Two-electron density-matrix bounds for the 4-pyridyl radical (C₅H₄N), (11e, 11o)

The model geometry is planar C2v, with these bond lengths in Å: C1–C2, C1–C5 1.37; C2–C3, C4–C5 1.40; C3–N, C4–N 1.31; C2–H1, C5–H4 1.08; C3–H2, C4–H3 1.08. Angles: C5–C1–C2 122°, C3–C2–C1 117°, H1–C2–C1 123°, H2–C3–C2 121°. H is the Coulomb Hamiltonian of 11 electrons in the 11 natural orbitals of a ²A₁ CASSCF/cc-pVDZ solution, with 15 inner orbitals (9 a₁, 6 b₂) kept full. This finite model is defined by its integrals in double precision, and its lower bounds say nothing about the continuum.

Orbitals (C2v labels; main atomic weights):
1 (b₂): σ(C2–C3, C4–C5); C2/C5 2p 38%, C3/C4 2p 36%
2 (a₁): σ(C2–C3, C4–C5); C2/C5 2p 41%, C3/C4 2p 33%
3 (b₁): π(C–C, C–N); C3/C4 2p 35%, C2/C5 2p 30%, N 2p 20%
4 (a₂): π(C2–C3, C4–C5); C2/C5 2p 50%, C3/C4 2p 50%
5 (b₁): π(C–C, C–N); N 2p 34%, C1 2p 32%, C2/C5 2p 21%
6 (a₁): on C1; C1 2p 74%, C1 2s 17%
7 (b₁): π*(C–C, C–N); C1 2p 35%, N 2p 29%, C3/C4 2p 20%
8 (a₂): π*(C2–C3, C4–C5); C3/C4 2p 51%, C2/C5 2p 49%
9 (b₁): π*(C–C, C–N); C1/C2/C5 2p 52%, C3/C4 2p 33%
10 (b₂): σ*(C2–C3, C4–C5); C2/C5 2p 28%, C3/C4 2p 26%, C3/C4 2s 22%
11 (a₁): σ*(C2–C3, C4–C5); C2/C5 2p 29%, C3/C4 2p 26%, C3/C4 2s 20%

The determinant Φ with occupations |22222100000⟩ and unpaired spins up lies at −246.0574 hartree. E is H's lowest doublet eigenvalue, in millihartree (mEh) from there, and −E will be called the correlation energy. How closely does each positivity condition bound E, and what does it forbid?

Energy bounds are rounded outwards (lower ones down, upper ones up). The gaps and percentages that follow come from the printed numbers, and are rounded down where marked ≥.

⟨H⟩ is linear in the one- and two-electron density matrices (the moments), so its minimum under conditions that every state obeys is a lower bound, here certified in interval arithmetic. The minimizing moments are called the optimum. With annihilators a, occupations n = a†a and their total N, ⟨B†B⟩ ≥ 0 for any linear combination B of monomials aa (D), a†a† (Q) or a†a (G). For aaa (T1) or a†aa (T2), the three-electron terms cancel in ⟨B†B + BB†⟩ ≥ 0. With S_z = S = 1/2, the sum rules are ⟨X(N↑ − 6)⟩ = ⟨X(N↓ − 5)⟩ = ⟨XS₊⟩ = 0 for X = 1 or a†a. They fix 15 ↑↑, 30 ↑↓ and 10 ↓↓ electron pairs, and 10, 30 and 15 hole pairs. The 2,769 distinct moments fill blocks of these sizes.
operators | A₁ | A₂ | B₁ | B₂
D, Q, ΔS_z = 0 | 33 | 28 | 32 | 28
D, Q, ΔS_z = ±1 | 11 | 14 | 16 | 14
G, ΔS_z = 0 | 66 | 56 | 64 | 56
G, ΔS_z = ±1 | 33 | 28 | 32 | 28
T1, ΔS_z = ±1/2 | 153 | 152 | 148 | 152
T1, ΔS_z = ±3/2 | 41 | 44 | 36 | 44
T2, ΔS_z = ±1/2 | 492 | 478 | 488 | 478
T2, ΔS_z = ±3/2 | 153 | 152 | 148 | 152

H couples Φ by V = 108 mEh to a function with occupations |22211111000⟩ that lies Δ = 739 above it, so those two alone reach about Δ/2 − √(V² + Δ²/4) = −15. Full CI (26,176 ²A₁ functions) gives a state Ψ with the leading weights |22222100000⟩ 0.869, |22211111000⟩ 0.025, |22220120000⟩ 0.021, |22202102000⟩ 0.015, |22121110100⟩ 0.012, |22112101100⟩ 0.0090 and occupations 1.982, 1.981, 1.960, 1.913, 1.900, 1.002, 0.103, 0.086, 0.038, 0.018, 0.017. Ψ proves E ≤ −131.670 and is numerically exact, so a lower bound's gap to that is its own slack. Among cheaper upper bounds, CISD (264 functions) gives −119.6, CISDT (1,868 functions) gives −122.5 and CISDTQ (6,914 functions) gives −131.23, with excitations counted by orbital occupations.

In the ladder, Pauli caps each spin orbital at one electron. An eigenvalue is the least value of a condition's mean square over B with coefficients of norm 1, and the last column has those below −10⁻⁵ of the next two conditions, at each optimum.
conditions | E ≥ | gap | gap over −E | seconds | eigenvalues
D | −9736 | 9604.33 | 7294% | 6.0 | Q −4.5, G −25
D+Pauli | −5893 | 5761.33 | 4376% | 5.5 | Q −1.0, G −8.4
DQ | −2658 | 2526.33 | 1919% | 6.4 | G −3.9, T1 −0.50
DG | −169.9 | 38.23 | 29% | 6.2 | Q −0.045, T1 −0.048
DQG | −162.7 | 31.03 | 24% | 6.8 | T1 −0.015, T2 −0.025
DQG+T1 | −144.48 | 12.81 | 9.7% | 14 | T2 −0.0065
DQG+T2 | −133.245 | 1.575 | 1.2% | 106 | T1 −0.00007
DQG+T1+T2 | −133.241 | 1.571 | 1.2% | 116 | –

D alone lets orbital 1 [σ(C2–C3, C4–C5)] hold 5.48 electrons, and Pauli closes 40% of the D gap.

The D+Pauli optimum violates Q, for example on orbitals 2 [σ(C2–C3, C4–C5)] and 4 [π(C2–C3, C4–C5)]. For B = a†₂↑a†₄↑, B†B = (1−n₂↑)(1−n₄↑) = 1 − n₂↑ − n₄↑ + n₂↑n₄↑ has the mean 0.001 in Ψ, but −0.984 in that optimum. In all, Q closes 56% of the D+Pauli gap. Imposing this inequality alone gives E ≥ −5884, or 0.3% of the gain from Q. All of Q on these 2 orbitals gives E ≥ −5859, or 1.1% of that gain.

The DQ optimum violates G, for example on orbitals 1 [σ(C2–C3, C4–C5)] and 4 [π(C2–C3, C4–C5)]. For B = a†₁↓a₄↓, B†B = (1−n₁↓)n₄↓ = n₄↓ − n₁↓n₄↓ has the mean 0.009 in Ψ, but −1.260 in that optimum. In all, G closes 99% of the DQ gap. Imposing this inequality alone gains next to nothing. All of G on these 2 orbitals gains next to nothing.

The DG optimum violates Q, for example on orbitals 4 [π(C2–C3, C4–C5)] and 8 [π*(C2–C3, C4–C5)]. Take B₁ = a†₈↑a†₈↓ and B₂ = a†₄↑a†₄↓.
rounded mean of | Ψ | DG
B₁†B₁ = (1−n₈↑)(1−n₈↓) = 1 − n₈↑ − n₈↓ + n₈↑n₈↓ | 0.933 | 0.931
B₂†B₂ = (1−n₄↑)(1−n₄↓) = 1 − n₄↑ − n₄↓ + n₄↑n₄↓ | 0.020 | 0.004
B₁†B₂ = a₈↓a₈↑a†₄↑a†₄↓ = a†₄↑a†₄↓a₈↓a₈↑ | −0.123 | −0.129
In the last column the cross term's size exceeds the Cauchy–Schwarz limit √(0.931×0.004) = 0.061. For B = B₁ + 5B₂, ⟨B†B⟩ = 0.931 + 25×0.004 − 10×0.129 = −0.259, against 0.203 in Ψ. In all, Q closes 19% of the DG gap. Imposing this 2×2 block alone gives E ≥ −169.7, or 2.8% of the gain from Q. All of Q on these 2 orbitals gives E ≥ −169.7, or 2.8% of that gain.

The DQG optimum violates T1, for example on orbitals 1 [σ(C2–C3, C4–C5)], 4 [π(C2–C3, C4–C5)], 6 [on C1] and 7 [π*(C–C, C–N)]. Take B₁ = a₆↑a₄↓a₁↓ and B₂ = a₇↓a₆↓a₆↑ (braces are anticommutators).
rounded mean of | Ψ | DQG
{B₁†, B₁} = n₁↓n₄↓n₆↑ + (1−n₁↓)(1−n₄↓)(1−n₆↑) = 1 − n₁↓ − n₄↓ − n₆↑ + n₁↓n₄↓ + n₁↓n₆↑ + n₄↓n₆↑ | 0.9421 | 0.9343
{B₂†, B₂} = n₆↑n₆↓n₇↓ + (1−n₆↑)(1−n₆↓)(1−n₇↓) | 0.0016 | −0.0005
{B₁†, B₂} = [n₆↑ + (1−n₆↑)]a†₁↓a†₄↓a₇↓a₆↓ = a†₁↓a†₄↓a₇↓a₆↓ | −0.0116 | −0.0480
The last column's −0.0005 for B₂ is already impossible, and the cross term makes it worse. For B = B₁ + 12B₂, ⟨B†B + BB†⟩ = 0.9343 − 144×0.0005 − 24×0.0480 = −0.2897, against 0.8941 in Ψ. In all, T1 closes 59% of the DQG gap. Imposing this 2×2 block alone gains next to nothing. All of T1 on these 4 orbitals gains next to nothing.

The DQG optimum violates T2, for example on orbitals 4 [π(C2–C3, C4–C5)] and 7, 9 [π*(C–C, C–N)]. For B = a†₇↓a₉↑a₄↑, {B†, B} = n₄↑(1−n₇↓)n₉↑ + (1−n₄↑)n₇↓(1−n₉↑) = n₇↓ − n₄↑n₇↓ + n₄↑n₉↑ − n₇↓n₉↑ has the mean 0.009 in Ψ, but −0.004 in that optimum. In all, T2 closes 95% of the DQG gap. Imposing this inequality alone gains next to nothing. All of T2 on these 3 orbitals gains next to nothing.

T2 closes 88% of the DQG+T1 gap. Its eigenvalue −0.0065 at that optimum belongs to B = 0.39 a†₉↑a₇↓a₇↑ − 0.30 a†₅↓a₇↓a₃↓ − 0.26 a†₅↑a₇↓a₃↑ + 0.23 a†₄↑a₈↓a₃↑ + 0.22 a†₉↑a₈↓a₈↑ + …

The optima's moments, here and above, are uncertified. In this selection, n with no arrow counts both spins, and S is an orbital's spin.
rounded mean of | Ψ | DQG+T1+T2 | DQG+T1 | DQG | DQ
n₁ | 1.982 | 1.981 | 1.978 | 1.977 | 1.001
n₂ | 1.981 | 1.980 | 1.976 | 1.976 | 1.028
n₃ | 1.960 | 1.959 | 1.957 | 1.948 | 1.055
n₄ | 1.913 | 1.910 | 1.898 | 1.890 | 1.000
n₅ | 1.900 | 1.897 | 1.889 | 1.884 | 1.058
n₆ | 1.002 | 1.002 | 1.006 | 1.003 | 1.000
n₇ | 0.103 | 0.106 | 0.117 | 0.123 | 0.950
n₈ | 0.086 | 0.089 | 0.102 | 0.105 | 1.000
n₉ | 0.038 | 0.039 | 0.039 | 0.048 | 0.937
n₁₀ | 0.018 | 0.019 | 0.020 | 0.023 | 0.999
n₁₁ | 0.017 | 0.018 | 0.018 | 0.022 | 0.972
a†₇↑a†₇↓a₅↓a₅↑ | −0.144 | −0.144 | −0.140 | −0.140 | −0.388
a†₈↑a†₈↓a₄↓a₄↑ | −0.123 | −0.123 | −0.124 | −0.118 | −0.005
a†₇↑a†₇↓a₃↓a₃↑ | −0.042 | −0.043 | −0.049 | −0.065 | 0.150
S₅·S₈ | −0.019 | −0.019 | −0.021 | −0.021 | 0.000
S₇·S₉ | −0.009 | −0.009 | −0.008 | −0.010 | 0.220

So −133.241 ≤ E ≤ −131.670. CISD provably holds at least 119.6/162.7 ≥ 73.5% of the correlation energy by DQG, and 119.6/133.241 ≥ 89.7% by DQG+T1+T2.